9 to 70 fermions held together by a power-law potential

N identical fermions move in the three-dimensional continuum at zero total momentum, with H = Σpᵢ²/2m + Σv(rᵢⱼ) over all pairs and v(r) = r⁴. Units are ħ = m = 1. They have four spin states. Bound the bottom E of the spectrum when these hold 3 + 3 + 2 + 1, 5 + 5 + 4 + 1, 6 + 5 + 5 + 4 or 20 + 20 + 18 + 12 particles.

Bounds are rounded outwards (lower ones down, upper ones up), with each boson energy in the summary rounded up. Gaps come from the printed numbers.

Pairs. At zero total momentum H is the sum over pairs of ap² + v with a = 2/N (Hall–Post), so an even pair is above that operator's lowest even level, and an odd pair above its lowest odd one. Even pairs outnumber odd ones by at most Σ(column − row) over the Young diagram whose columns are the spin populations.
Stars. H is also half the sum, over each choice of a central particle, of the others moving independently around it in ap² + v with a = 1/(N − 1) (Lévy-Leblond). They must fill its levels by Pauli's rule. Let Fₙ be the sum of the lowest n states; labels such as 1p count the levels within a partial wave. A spin state with n particles then contributes [(N − n)Fₙ + nFₙ₋₁]/2.
Upper bounds come from determinants of oscillator orbitals, the lowest being exp(−r²/2s), filled in the order x, y, z, xx, xy, xz, yy, …. With Q quanta, their internal kinetic energy is (Q + (3/2)(N − 1))/2s, and their potential energy is a sum of Talmi integrals Iₖ, the means of v in the densities r²ᵏ exp(−r²/2s). As v is convex in r², any tangent α + λr² lies below it, and that solvable problem bounds E from the same side (envelope theory).

N = 3 + 3 + 2 + 1. At a = 2/9 the even and odd levels are at least 1.394 and 2.607. The diagram gives 3, so on average at least 16.5 of the 36 pairs are odd, and E ≥ 19.5 × 1.394 + 16.5 × 2.607 ≥ 70.19. At a = 1/8 the lowest states are at or above 0.949 (1s) and 1.777 (1p ×3), so E ≥ 6 F₃ + 6.5 F₂ + 5 F₁ = 6 × 4.503 + 6.5 × 2.726 + 5 × 0.949 ≥ 49.48. The determinant has Q = 5 and ⟨H⟩ = 8.5/s + (35/2)I₀ + (29/2)I₁ + 4I₂. At s = 0.161, I₀, I₁, … ≈ 0.3888, 0.9072, 1.633, so ⟨H⟩ ≈ 52.80 + 26.49 and E ≤ 79.29. The tangent at r = 0.891 has α ≈ −0.63025 and λ ≈ 1.5878, so E ≥ 36α + 17√(18λ) ≥ 68.19.

N = 5 + 5 + 4 + 1. At a = 2/15 the even and odd levels are at least 0.991 and 1.855. The diagram gives −10, so on average at least 57.5 of the 105 pairs are odd, and E ≥ 47.5 × 0.991 + 57.5 × 1.855 ≥ 153.7. At a = 1/14 the lowest states are at or above 0.654 (1s), 1.223 (1p ×3) and 1.866 (1d ×5), so E ≥ 10 F₅ + 10.5 F₄ + 2 F₃ + 7 F₁ = 10 × 6.189 + 10.5 × 4.323 + 2 × 3.100 + 7 × 0.654 ≥ 118.0. The determinant has Q = 13 and ⟨H⟩ = 17/s + (2361/64)I₀ + (795/16)I₁ + (291/32)I₂ + (123/16)I₃ + (105/64)I₄. At s = 0.13, I₀, I₁, … ≈ 0.2535, 0.5915, 1.065, 1.673, 2.417, so ⟨H⟩ ≈ 130.8 + 65.3 and E ≤ 196.1. The tangent at r = 0.856 has α ≈ −0.5369 and λ ≈ 1.465, so E ≥ 105α + 34√(30λ) ≥ 169.0.

N = 6 + 5 + 5 + 4. At a = 1/10 the even and odd levels are at least 0.818 and 1.531. The diagram gives −14, so at least 102 of the 190 pairs are odd, and E ≥ 88 × 0.818 + 102 × 1.531 ≥ 228.1. At a = 1/19 the lowest states are at or above 0.533 (1s), 0.998 (1p ×3) and 1.522 (1d ×5), so E ≥ 7 F₆ + 18 F₅ + 13 F₄ + 2 F₃ = 7 × 6.571 + 18 × 5.049 + 13 × 3.527 + 2 × 2.529 ≥ 187.7. The determinant has Q = 20 and ⟨H⟩ = 24.25/s + (4027/64)I₀ + (661/8)I₁ + (699/32)I₂ + (67/4)I₃ + (375/64)I₄. At s = 0.116, I₀, I₁, … ≈ 0.2018, 0.4710, 0.8477, 1.332, 1.924, so ⟨H⟩ ≈ 209.1 + 103.7 and E ≤ 312.8. The tangent at r = 0.829 has α ≈ −0.4723 and λ ≈ 1.374, so E ≥ 190α + 48.5√(40λ) ≥ 269.8.

N = 20 + 20 + 18 + 12. At a = 1/35 the even and odd levels are at least 0.3551 and 0.6643. The diagram gives −507, so at least 1461 of the 2415 pairs are odd, and E ≥ 954 × 0.3551 + 1461 × 0.6643 ≥ 1309. At a = 1/69 the lowest states are at or above 0.2258 (1s), 0.4225 (1p ×3), 0.6445 (1d ×5), 0.6921 (2s), 0.8870 (1f ×7) and 0.9530 (2p ×3), so E ≥ 50 F₂₀ + 20 F₁₉ + 26 F₁₈ + 9 F₁₇ + 29 F₁₂ + 6 F₁₁ = 50 × 14.4759 + 20 × 13.5229 + 26 × 12.5699 + 9 × 11.6169 + 29 × 7.1819 + 6 × 6.2949 ≥ 1671. The determinant has Q = 150 and ⟨H⟩ ≈ 126.75/s + (1.9805×10⁵) s². At s = 0.0684, ⟨H⟩ ≈ 1853 + 927 and E ≤ 2780. The tangent at r = 0.76 has α ≈ −0.33362 and λ ≈ 1.1552, so E ≥ 2415α + 253.5√(140λ) ≥ 2418.

Summary. The first bound puts every pair in the even level. The gap is between the best lower bound and the upper one, relative to the trial state's kinetic energy.
N | no Pauli rule | parity | stars | envelope | upper bound | gap
3 + 3 + 2 + 1 | 50.18 | 70.19 | 49.48 | 68.19 | 79.29 | 17% (parity)
5 + 5 + 4 + 1 | 104.0 | 153.7 | 118.0 | 169.0 | 196.1 | 21% (envelope)
6 + 5 + 5 + 4 | 155.4 | 228.1 | 187.7 | 269.8 | 312.8 | 21% (envelope)
20 + 20 + 18 + 12 | 857 | 1309 | 1671 | 2418 | 2780 | 20% (envelope)
Subtracting the energy of a Gaussian state of as many bosons proves that antisymmetry costs at least 70.19 − 50.82 = 19.37 for N = 9, 169.0 − 105.5 = 63.5 for N = 15, 269.8 − 157.5 = 112.3 for N = 20 and 2418 − 869 = 1549 for N = 70.